A quantum dot of 18 unit cubes in two layers

Layer 1:
· · · · ·
· · A B C
· D E F ·
G H · I ·
· · · · ·

Layer 2:
· · J · ·
· · K · ·
· L M N ·
· O P Q ·
· · R · ·

Layers are stacked along z, with x to the right and y up the page. Bound the lowest eigenvalue λ of the continuum −∇² in the union of A to R, with ψ = 0 on its surface. Which shared faces matter most to the lower bound?

Bounds are rounded outwards (lower ones down, upper ones up). Gaps and losses come from the printed bounds.

Enlarging the dot lowers λ, so the enclosing 5×5×2 box gives λ ≥ π²(1/25 + 1/25 + 1/4) ≥ 3.256. The ball of the same volume 18, with a radius just under 1.6258, lies lower too (Faber–Krahn), so λ ≥ π²/1.6258² ≥ 3.733. Along a wall-to-wall chord of length ℓ, the kinetic energy is at least π²/ℓ² per unit probability. Summed over the axis-parallel chords through a point, 1/ℓ² is 1/25 + 1/9 + 1/4 = 361/900 in M; 1/9 + 1/9 + 1/4 = 17/36 in F; 1/9 + 1/4 + 1/4 = 11/18 in A, D, E, L, N, O and Q; 1/4 + 1/4 + 1/4 = 3/4 in H; 1/25 + 1/9 + 1 = 259/225 in P; 1/9 + 1/9 + 1 = 11/9 in B; and no less in C, G, I, J, K and R. So λ ≥ 361π²/900 ≥ 3.958.

A plane section, which costs at least its own lowest level (certified separately), can replace two of the chords. Each cube then pays for its section and for the chord normal to it.

normal | sections and their lower bounds | a cheapest cube | λ ≥
x | AEJKMPR 4.48; BFINQ 4.69; DHLO 4.93; C, G 19.73 | A: 4.48 + π²/9 | 5.57
y | DEFLMN 3.56; GHIOPQ 8.44; ABCK 9.35; J, R 19.73 | M: 3.56 + π²/25 | 3.95
z | JKLMNOPQR 3.02; ABCDEFGHI 4.27 | K: 3.02 + π²/4 | 5.48

The inscribed 3×1×2 box DEFLMN gives λ ≤ 49π²/36 ≤ 13.44. A better trial state mixes the normalized ground states of four boxes, each extended by zero: u₁ on DEFLMN (3×1×2, level 13.44), u₂ on LMNOPQ (3×2×1, level 13.44), u₃ on ABEF (2×2×1, level 14.81) and u₄ on AEKM (1×2×2, level 14.81). Where they overlap, (∫uᵢuⱼ, ∫∇uᵢ·∇uⱼ) is (0.360, 2.18) for u₁u₂; (0.291, 1.77) for u₁u₃; (0.429, 2.60) for u₁u₄; (0.136, 0.151) for u₂u₄; (0.360, 2.67) for u₃u₄. These are rounded to the safe side, and ψ = 10u₁ + 8u₂ + 4u₃ + 7u₄ has ∫ψ² ≥ 405.332 and ∫|∇ψ|² ≤ 4187.642, so λ ≤ 10.34.

Hersch's method gives each shared face its own number p, and adds p∫ψ² over that face to the energy on one side and −p∫ψ² on the other, which changes nothing in total. Each cube then separates into intervals with these Robin coefficients at their ends (∞ at walls), and λ is at least the lowest cube's level. The table gives each interval's two coefficients and its ground state, with rounded constants and coordinates measured within the cube, and adds up the exact levels, each rounded down.

cube | x ends: ground state | y | z | level ≥
A | (∞, 1.5): sin(2.17x) | (−1.4, ∞): sinh(1.14(1−y)) | (∞, 0.7): sin(1.92z) | 4.72 − 1.31 + 3.68 = 7.09
B | (−1.5, 3.5): sinh(1.43(1−x) + 0.43) | (−1.2, ∞): sinh(0.790(1−y)) | (∞, ∞): sin(πz) | −2.05 − 0.63 + 9.86 = 7.18
C | (−3.5, ∞): sinh(3.49(1−x)) | (∞, ∞): sin(πy) | (∞, ∞): sin(πz) | −12.21 + 9.86 + 9.86 = 7.51
D | (∞, −0.6): sin(1.05x) | (1.1, ∞): sin(2.06(1−y)) | (∞, −0.3): sin(1.35z) | 1.10 + 4.24 + 1.82 = 7.16
E | (0.6, 0.2): cos(0.848x − 0.62) | (∞, 1.4): sin(2.15y) | (∞, −0.3): sin(1.35z) | 0.71 + 4.61 + 1.82 = 7.14
F | (−0.2, ∞): sin(1.43(1−x)) | (1.6, 1.2): cos(1.50y − 0.82) | (∞, 0.2): sin(1.69z) | 2.05 + 2.23 + 2.85 = 7.13
G | (∞, −3.5): sinh(3.49x) | (∞, ∞): sin(πy) | (∞, ∞): sin(πz) | −12.21 + 9.86 + 9.86 = 7.51
H | (3.5, ∞): sin(2.52(1−x)) | (∞, −1.1): sinh(0.553y) | (∞, −0.6): sin(1.05z) | 6.34 − 0.31 + 1.10 = 7.13
I | (∞, ∞): sin(πx) | (∞, −1.6): sinh(1.43y) | (∞, −1.2): sinh(0.790z) | 9.86 − 2.04 − 0.63 = 7.19
J | (∞, ∞): sin(πx) | (−3.5, ∞): sinh(3.49(1−y)) | (∞, ∞): sin(πz) | 9.86 − 12.21 + 9.86 = 7.51
K | (∞, ∞): sin(πx) | (−1.9, 3.5): sinh(1.87(1−y) + 0.60) | (−0.7, ∞): sin(0.921(1−z)) | 9.86 − 3.51 + 0.84 = 7.19
L | (∞, −0.9): sin(0.542x) | (0.8, ∞): sin(1.96(1−y)) | (0.3, ∞): sin(1.74(1−z)) | 0.29 + 3.83 + 3.03 = 7.15
M | (0.9, 0.7): cos(1.18x − 0.65) | (1.5, 1.9): cos(1.61y − 0.75) | (0.3, ∞): sin(1.74(1−z)) | 1.40 + 2.60 + 3.03 = 7.03
N | (−0.7, ∞): sin(0.921(1−x)) | (1.1, ∞): sin(2.06(1−y)) | (−0.2, ∞): sin(1.43(1−z)) | 0.84 + 4.24 + 2.05 = 7.13
O | (∞, 0.3): sin(1.74x) | (∞, −0.8): sin(0.759y) | (0.6, ∞): sin(1.88(1−z)) | 3.03 + 0.57 + 3.53 = 7.13
P | (−0.3, −0.3): cosh(0.795x − 0.40) | (3.5, −1.5): sinh(1.43y + 0.43) | (∞, ∞): sin(πz) | −0.64 − 2.05 + 9.86 = 7.17
Q | (0.3, ∞): sin(1.74(1−x)) | (∞, −1.1): sinh(0.553y) | (1.2, ∞): sin(2.09(1−z)) | 3.03 − 0.31 + 4.37 = 7.09
R | (∞, ∞): sin(πx) | (∞, −3.5): sinh(3.49y) | (∞, ∞): sin(πz) | 9.86 − 12.21 + 9.86 = 7.51

Hence λ ≥ 7.03, set by M, which beats the planes' 5.57. Subdividing tightens this. Each row below uses the optimal p on its grid for the lower bound, and Rayleigh–Ritz with piecewise triquadratic functions for the upper one. Graded parts grow as 1:3:5 from both ends.

parts per side | numbers p | functions | lower | upper | gap/upper | time
1 | 25 | 51 | 7.13 | 8.67 | 18% | 10 ms
2 equal | 316 | 735 | 7.54 | 8.45 | 11% | 60 ms
4 equal | 2992 | 7455 | 7.91 | 8.36 | 5.4% | 0.8 s
4 graded | 2992 | 7455 | 8.02 | 8.33 | 3.7% | 1.0 s
6 graded | 10620 | 27071 | 8.15 | 8.31 | 1.9% | 7.8 s

The undivided cubes give 7.130 with optimal p. Here one face at a time is held at p = 0, a plain Neumann cut, and the others are re-optimized.

face | size of its best p | λ ≥ | loss
K–M | 1.88 | 6.723 | 0.407
A–E | 1.42 | 6.723 | 0.407
M–P | 1.49 | 6.780 | 0.350
L–M | 0.90 | 6.969 | 0.161
A–B | 1.50 | 6.999 | 0.131
G–H | 3.56 | 7.001 | 0.129
F–I | 1.66 | 7.007 | 0.123
M–N | 0.71 | 7.011 | 0.119
N–Q | 1.10 | 7.014 | 0.116
B–F | 1.22 | 7.038 | 0.092
D–H | 1.14 | 7.051 | 0.079
E–M | 0.35 | 7.055 | 0.075
D–E | 0.67 | 7.064 | 0.066
L–O | 0.82 | 7.072 | 0.058

No other face costs more than the last row. The largest p, 3.56 at B–C (tied with three others), isn't the most needed: its two cubes hold 1.6% of the best trial state, and those of K–M hold 31%.